Nucleation of superconductivity in a film in a reversing magnetic field

The linearized Ginzburg–Landau operator H = −∂²/∂x² + (−i∂/∂y − A(x))² + V(x) acts in the continuum strip, with ∂ψ/∂x = 0 at x = 0 and ∂ψ/∂x = 0 at x = 3.5. The field B = A′ is 1 for 0 < x < 1.5, −2 for 1.5 < x < 2 and 1 for 2 < x < 3.5, and A(0) = 0. V is 0.5 for 1.5 < x < 2, and otherwise 0. Enclose E, the bottom of the spectrum.

Bounds are rounded outwards (lower ones down, upper ones up), and the least values of G and the parabolas' minima are rounded down. Gaps come from the printed numbers.

Here A = x, −2x + 4.5 and x − 1.5 in turn. For ψ = e^(iky)f(x), the potential for f is (A − k)² + V, with lowest level E(k).

From above, take f = 1 on 0 < x < 3.5. It has ∫f′² = 0.
x | ∫f² | ∫Af² | ∫A²f²
0 to 1.5 | 3/2 | 9/8 | 9/8
1.5 to 2 | 1/2 | 1/2 | 13/24
2 to 3.5 | 3/2 | 15/8 | 21/8
The best k is ⟨A⟩ ≈ 1.0000, with energy 0 + 1.2262 − 1.0000 + 0.0714 (the last from V), so E ≤ 0.298.

At k = 1, for any continuous F, expanding ∫(f′ + Ff)² ≥ 0 bounds E(k) by the least of G = F′ − F² + (A − 1)² + V.
x | F | G | least
0 to 0.25 | −0.36x | 0.64 − 2x + 0.8704x² | 0.194
0.25 to 0.5 | −0.08 − 0.04x | 0.9536 − 2.0064x + 0.9984x² | 0.200
0.5 to 0.75 | −0.16 + 0.12x | 1.0944 − 1.9616x + 0.9856x² | 0.177
0.75 to 1 | −0.22 + 0.2x | 1.1516 − 1.912x + 0.96x² | 0.199
1 to 1.25 | −0.22 + 0.2x | 1.1516 − 1.912x + 0.96x² | 0.199
1.25 to 1.5 | −0.12 + 0.12x | 1.1056 − 1.9712x + 0.9856x² | 0.181
1.5 to 1.75 | 0.54 − 0.32x | 12.1384 − 13.6544x + 3.8976x² | 0.179
1.75 to 2 | 0.54 − 0.32x | 12.1384 − 13.6544x + 3.8976x² | 0.179
2 to 2.25 | −0.34 + 0.12x | 6.2544 − 4.9184x + 0.9856x² | 0.177
2.25 to 2.5 | −0.52 + 0.2x | 6.1796 − 4.792x + 0.96x² | 0.199
2.5 to 2.75 | −0.52 + 0.2x | 6.1796 − 4.792x + 0.96x² | 0.199
2.75 to 3 | −0.3 + 0.12x | 6.28 − 4.928x + 0.9856x² | 0.181
3 to 3.25 | 0.3 − 0.08x | 6.08 − 4.952x + 0.9936x² | 0.166
3.25 to 3.5 | 1.34 − 0.4x | 4.0544 − 3.928x + 0.84x² | 0.160
The boundary terms have the right sign, as F(0) = 0 ≥ 0 and F(3.5) = −0.06 ≤ 0, so E(1) ≥ 0.160, against an uncertified estimate of 0.290.

A ranges from 0 to 2, and beyond those k the potential only rises. In between, E(k) − k² is a minimum of functions linear in k, so it's concave and lies above its chords. Fine step potentials bound E(k) at each node:
k | E(k) ≥ | parabola below E back to the last node (rounded) | its minimum
0 | 0.868 | – | –
0.8 | 0.310 | k² − 1.4975k + 0.8680 | 0.307 at 0.75
1 | 0.290 | k² − 1.9000k + 1.1900 | 0.287 at 0.95
1.2 | 0.310 | k² − 2.1000k + 1.3900 | 0.287 at 1.05
2 | 0.868 | k² − 2.5025k + 1.8730 | 0.307 at 1.25
The weakest stretch, 0.8 to 1, gives E ≥ 0.287.

Finite elements at k = 1 give E ≤ 0.290474. Adding nodes where the bound is weakest, with each E(k) bounded to five places:
nodes | weakest k | lower | gap/max abs(B) | seconds
2 | 1.00 | −0.14 | 0.22 | 0.07
4 | 1.21 | 0.245 | 0.023 | 0.09
7 | 0.99 | 0.29026 | 1.1e-4 | 0.2
9 | 1.00 | 0.290413 | 3.1e-5 | 0.2
With 9 nodes, the parabolas stay above the unrounded upper bound outside [0.95, 1.05], so any minimizing k lies there.

At k = 1, ⟨x⟩ ≈ 1.75, ⟨(A − k)²⟩ ≈ 0.210 and E″ ≈ 1.0, and the regions hold 0.4271, 0.1458 and 0.4271 of the state (uncertified).